Five particles on a line with contact forces, of masses 1, 1, 3, 3 and ∞

In the 1D continuum (ħ = 1), five particles with masses 1, 1, 3, 3 and ∞ have
H = p₁²/2 + p₂²/2 + p₃²/6 + p₄²/6 + δ(x₁₂) − 4δ(x₁₃) − 4δ(x₁₄) − δ(x₁₅) − 4δ(x₂₃) − 4δ(x₂₄) − δ(x₂₅) − 2δ(x₃₄) − 2δ(x₃₅) − 2δ(x₄₅).
E is the bottom of the spectrum, with particle 5 fixed, with no exchange symmetry imposed. Here xᵢⱼ = xᵢ − xⱼ.

Final and intermediate bounds are rounded outwards (lower ones down, upper ones up). Percentage gaps come from the printed bounds.

1. Pairs. If the momentum k is conjugate to a separation x, the lowest level of ak² − gδ(x) is −g²/(4a). A sum of such terms is at least the sum of their minima, and repulsions can be dropped. If each particle splits its kinetic energy equally among its attractive pairs, they get a = 5/24, 5/24, 1/6, 5/24, 5/24, 1/6, 1/12, 1/24, 1/24, and E ≥ −(4·16/(5/24) + 2/(1/6) + 4/(1/12) + 2·4/(1/24))/4 = −139.8.

2. Local energy. The kinks of ψ = exp(−(1/2)(−|x₁₂| + 6|x₁₃| + 6|x₁₄| + 2|x₁₅| + 6|x₂₃| + 6|x₂₄| + 2|x₂₅| + 6|x₃₄| + 12|x₃₅| + 12|x₄₅|)) cancel every δ. With the particles in a given order, ψ decays along each gap at a rate that sums the coefficients across it. Let Q = Σ (change of rate at a particle)²/(its mass). With rates in units of 1/2, Hψ/ψ = −(1/8)Q. Up to symmetry, with relative multiplicities marked ×, the orders are
12345 (×2): rates 13, 28, 34, 28; Q = 13² + 15² + 6²/3 + 6²/3 = 418
12354 (×2): rates 13, 28, 34, 30; Q = 13² + 15² + 6²/3 + 30²/3 = 706
12534 (×2): rates 13, 28, 48, 30; Q = 13² + 15² + 18²/3 + 30²/3 = 802
13245 (×2): rates 13, 31, 34, 28; Q = 13² + 18²/3 + 3² + 6²/3 = 298
13254 (×2): rates 13, 31, 34, 30; Q = 13² + 18²/3 + 3² + 30²/3 = 586
13425 (×2): rates 13, 31, 37, 28; Q = 13² + 18²/3 + 6²/3 + 9² = 370
13452 (×2): rates 13, 31, 37, 13; Q = 13² + 18²/3 + 6²/3 + 13² = 458
13524 (×2): rates 13, 31, 31, 30; Q = 13² + 18²/3 + 1² + 30²/3 = 578
13542: rates 13, 31, 31, 13; Q = 13² + 18²/3 + 18²/3 + 13² = 554
15234 (×2): rates 13, 37, 48, 30; Q = 13² + 11² + 18²/3 + 30²/3 = 698
15324 (×2): rates 13, 37, 31, 30; Q = 13² + 6²/3 + 1² + 30²/3 = 482
31245 (×2): rates 30, 31, 34, 28; Q = 30²/3 + 1² + 3² + 6²/3 = 322
31254 (×2): rates 30, 31, 34, 30; Q = 30²/3 + 1² + 3² + 30²/3 = 610
31425 (×2): rates 30, 31, 37, 28; Q = 30²/3 + 1² + 6²/3 + 9² = 394
31524: rates 30, 31, 31, 30; Q = 30²/3 + 1² + 1² + 30²/3 = 602
34125 (×2): rates 30, 48, 37, 28; Q = 30²/3 + 18²/3 + 11² + 9² = 610
By Barta's inequality the worst order, 12534, gives E ≥ −(1/8)·802 = −100.25.

3. The same ψ as a trial state. An order's weight is its relative multiplicity (1 unless marked) over the product of its rates:
Σ weights = 2/346528 + 2/371280 + 2/524160 + 2/383656 + 2/411060 + 2/417508 + 2/193843 + 2/374790 + 1/162409 + 2/692640 + 2/447330 + 2/885360 + 2/948600 + 2/963480 + 1/864900 + 2/1491840 ≤ 0.000067953,
Σ weights·Q = 836/346528 + 1412/371280 + 1604/524160 + 596/383656 + 1172/411060 + 740/417508 + 916/193843 + 1156/374790 + 554/162409 + 1396/692640 + 964/447330 + 644/885360 + 1220/948600 + 788/963480 + 602/864900 + 1220/1491840 ≥ 0.035189,
so E ≤ −(1/8)·0.035189/0.000067953 ≤ −64.73.

Result: −100.25 ≤ E ≤ −64.73. Relative to the trial state's total binding, 64.73, the gaps are 116% (equal shares) and 54.9% (local energy). Orders equivalent to 12534 hold 5.6% of ψ², and those equivalent to 13452, with the largest weight, hold 15.2%.

The same argument bounds each pair of fragments. Their largest Q (0 for one without attraction) add up to one of these values, each shown for one split:
2345 and 1: 14² + 12²/3 + 24²/3 = 436
1245 and 3: 7² + 9² + 24²/3 = 322
1234 and 5: 11² + 13² + 6²/3 + 18²/3 = 410
345 and 12: 18²/3 + 18²/3 = 216
245 and 13: 8² + 18²/3 + 6² + 6²/3 = 220
234 and 15: 12² + 12²/3 + 2² = 196
125 and 34: 1² + 3² + 6²/3 + 6²/3 = 34
124 and 35: 5² + 7² + 12²/3 + 12²/3 = 170
So the break-up threshold is at least −(1/8)·436 = −54.5, and the cluster is bound by at least 10.23.

Second case. Five particles with masses 1, 1, 3, 3 and ∞ have
H = p₁²/2 + p₂²/2 + p₃²/6 + p₄²/6 − 6δ(x₁₂) − 6δ(x₁₃) − 6δ(x₁₄) − 2δ(x₁₅) − 6δ(x₂₃) − 6δ(x₂₄) − 2δ(x₂₅) + δ(x₃₄).

1. Pairs. If each particle splits its kinetic energy equally among its attractive pairs, they get a = 1/4, 5/24, 5/24, 1/8, 5/24, 5/24, 1/8, and E ≥ −(36/(1/4) + 4·36/(5/24) + 2·4/(1/8))/4 = −224.8.

2. Local energy. The kinks of ψ = exp(−(1/2)(6|x₁₂| + 9|x₁₃| + 9|x₁₄| + 4|x₁₅| + 9|x₂₃| + 9|x₂₄| + 4|x₂₅| − 3|x₃₄|)) cancel every δ. With rates in units of 1/2, Hψ/ψ = −(1/8)Q. Up to symmetry, with relative multiplicities marked ×, the orders are
12345 (×2): rates 28, 44, 23, 8; Q = 28² + 16² + 21²/3 + 15²/3 = 1262
12354 (×2): rates 28, 44, 23, 15; Q = 28² + 16² + 21²/3 + 15²/3 = 1262
12534 (×2): rates 28, 44, 36, 15; Q = 28² + 16² + 21²/3 + 15²/3 = 1262
13245 (×2): rates 28, 25, 23, 8; Q = 28² + 3²/3 + 2² + 15²/3 = 866
13254 (×2): rates 28, 25, 23, 15; Q = 28² + 3²/3 + 2² + 15²/3 = 866
13425 (×2): rates 28, 25, 28, 8; Q = 28² + 3²/3 + 3²/3 + 20² = 1190
13452 (×2): rates 28, 25, 28, 28; Q = 28² + 3²/3 + 3²/3 + 28² = 1574
13524 (×2): rates 28, 25, 25, 15; Q = 28² + 3²/3 + 10² + 15²/3 = 962
13542: rates 28, 25, 25, 28; Q = 28² + 3²/3 + 3²/3 + 28² = 1574
15234 (×2): rates 28, 28, 36, 15; Q = 28² + 8² + 21²/3 + 15²/3 = 1070
15324 (×2): rates 28, 28, 25, 15; Q = 28² + 3²/3 + 10² + 15²/3 = 962
31245 (×2): rates 15, 25, 23, 8; Q = 15²/3 + 10² + 2² + 15²/3 = 254
31254 (×2): rates 15, 25, 23, 15; Q = 15²/3 + 10² + 2² + 15²/3 = 254
31425 (×2): rates 15, 25, 28, 8; Q = 15²/3 + 10² + 3²/3 + 20² = 578
31524: rates 15, 25, 25, 15; Q = 15²/3 + 10² + 10² + 15²/3 = 350
34125 (×2): rates 15, 36, 28, 8; Q = 15²/3 + 21²/3 + 8² + 20² = 686
By Barta's inequality a worst order, 13452, gives E ≥ −(1/8)·1574 = −787/4 ≥ −196.8.

3. The same ψ as a trial state.
Σ weights = 2/226688 + 2/425040 + 2/665280 + 2/128800 + 2/241500 + 2/156800 + 2/548800 + 2/262500 + 1/490000 + 2/423360 + 2/294000 + 2/69000 + 2/129375 + 2/84000 + 1/140625 + 2/120960 ≤ 0.00016983,
Σ weights·Q = 2524/226688 + 2524/425040 + 2524/665280 + 1732/128800 + 1732/241500 + 2380/156800 + 3148/548800 + 1924/262500 + 1574/490000 + 2140/423360 + 1924/294000 + 508/69000 + 508/129375 + 1156/84000 + 350/140625 + 1372/120960 ≥ 0.12342,
so E ≤ −(1/8)·0.12342/0.00016983 = −30250/333 ≤ −90.8.

Result: −196.8 ≤ E ≤ −90.8. Relative to the trial state's total binding, 90.8, the gaps are 148% (equal shares) and 117% (local energy). Orders equivalent to 13452 hold 2.1% of ψ², and those equivalent to 31245, with the largest weight, hold 17.1%.

The same argument bounds each pair of fragments. Their largest Q (0 for one without attraction) add up to one of these values, each shown for one split:
2345 and 1: 22² + 12²/3 + 6²/3 = 544
1245 and 3: 19² + 19² = 722
1234 and 5: 24² + 3²/3 + 3²/3 + 24² = 1158
345 and 12: 6² + 6² = 72
245 and 13: 13² + 9²/3 + 9² + 9²/3 = 304
234 and 15: 18² + 12²/3 + 6²/3 + 4² = 400
125 and 34: 10² + 10² = 200
124 and 35: 15² + 15² = 450
So the break-up threshold is at least −(1/8)·1158 ≥ −144.8, which is too low for −90.8 to prove binding.